Rydberg blockade on a 10-site fragment of the face-centred cubic lattice, at detuning Δ = 1.5

Among 10 atoms, the blockaded pairs are 1–2, 2–3, 2–5, 2–6, 3–5, 3–6, 4–7, 5–6, 5–8, 7–8, 7–9, 7–10, 8–9, 8–10, 9–10. No such pair may be doubly excited. In units of half the Rabi frequency, H = −Σ σˣᵢ − Δk on the allowed configurations, where k counts excited atoms and Δ = 1.5. Bound the lowest energy E₀.

Bounds, including those on Hψ/ψ, ⟨k⟩ and the cliques' levels, are rounded outwards (lower ones down, upper ones up). Widths come from the printed bounds.

Keeping the blockade only inside the cliques {1}, {2,3,5,6}, {4}, {7,8,9,10} enlarges the space, which can only lower the energy. Each clique is then a superatom whose drive grows as √size, with lowest level −(1.5 + √(2.25 + 4×4))/2 > −2.887 and −(1.5 + √(2.25 + 4×1))/2 = −2, so E₀ ≥ −2×2.887 − 2×2 = −9.774.

Off-diagonal elements are ≤ 0, so E₀ ≥ min Hψ/ψ for any ψ > 0 (Barta). The N(k) configurations with k excitations leave at most F(k) atoms free to be excited. Take ψ = 0.88ᵏ. Then Hψ/ψ (last column) is lowest for an excited set that leaves the most free:
k | N | such a set | its free atoms | F | −k/0.88 − 1.5k − 0.88F ≥
0 | 1 | {} | {1…10} | 10 | −8.8
1 | 10 | {1} | {3…10} | 8 | −9.68
2 | 30 | {1,4} | {3,5,6,8,9,10} | 6 | −10.56
3 | 28 | {1,3,4} | {8,9,10} | 3 | −10.55
4 | 8 | {1,3,4,8} | {} | 0 | −10.55
So this ψ gives E₀ ≥ −10.56. From above, ψ = 1.3ᵏ weights the rows by N×1.69ᵏ ≈ 1, 16.9, 85.7, 135, 65.3. The unrounded weights give ⟨k⟩ ≥ 2.811, so E₀ ≤ −(1.5 + 2/1.3)⟨k⟩ ≤ −8.54.

Now let ψ be any function of k. Barta gives E₀ ≥ −10.48 if every ratio r(k) = ψ(k+1)/ψ(k) has F(k)r(k) ≤ 10.48 − 1.5k − k/r(k−1). Rounding each down:
  r(0) = 10.48/10 → 1.048
  r(1) = (10.48 − 1.5 − 1/1.048)/8 → 1.003
  r(2) = (10.48 − 3 − 2/1.003)/6 → 0.914
  r(3) = (10.48 − 4.5 − 3/0.914)/3 → 0.899
and finally 10.48 − 6 − 4/0.899 ≈ 0.031 ≥ 0. This is a tridiagonal eigenproblem with squared off-diagonals (k+1)F(k) = 10, 16, 18, 12. Rayleigh's upper bound replaces F(k) by its mean (k+1)N(k+1)/N(k), giving 10, 2²×30/10 ≈ 12.0, 3²×28/30 ≈ 8.40, 4²×8/28 ≈ 4.57.

Or each excited atom brings its own factor:
atoms | neighbours | factor | true occupation ≈
1, 4 | 1: {2} | 1.76 | 0.78
3, 6, 9, 10 | 3: {2,5,6} | 0.88 | 0.27
2, 7 | 2: {1,3,5,6} | 0.31 | 0.01
5, 8 | 5: {2,3,6,8} | 0.88 | 0.14
Of the 77 configurations, none is worse than the first of these three:
  {2,7} excited, none free: −3 − 2/0.31 ≥ −9.452
  {2} excited, {4,7,8,9,10} free: −1.5 − 1/0.31 − 1.76 − 0.31 − 3×0.88 ≥ −9.436
  {2,4} excited, {8,9,10} free: −3 − 1/0.31 − 1/1.76 − 3×0.88 ≥ −9.434
So E₀ ≥ −9.452, against −10.56 with one factor.

Barta's and Rayleigh's bounds, each optimized separately, with parameters counted after symmetry and widths relative to the 3.2177 that driving provably gains below −6:
  ψ(k), from the two tridiagonal eigenvalues (4 parameters): [−10.4713, −8.6020], 58%
  a factor per excited atom (4 parameters): [−9.4131, −9.2101], 6.3%
  × a function of k (7 parameters): [−9.3662, −9.2111], 4.8%
  × a factor per free atom (9 parameters): [−9.2464, −9.2175], 0.90%
  × second-neighbour pair factors (11 parameters): [−9.2439, −9.2175], 0.82%
  eigenvector (all 77 configurations): [−9.2178, −9.2177]

Elsewhere ψ(k) gives [−2.25, −2.07] at Δ = −4, [−6.72, −5.33] at Δ = 0, [−11.95, −10.09] at Δ = 2 and [−80.60, −80.22] at Δ = 20. For large Δ the ends approach −4Δ − 12/Δ and −4Δ − 4.57/Δ.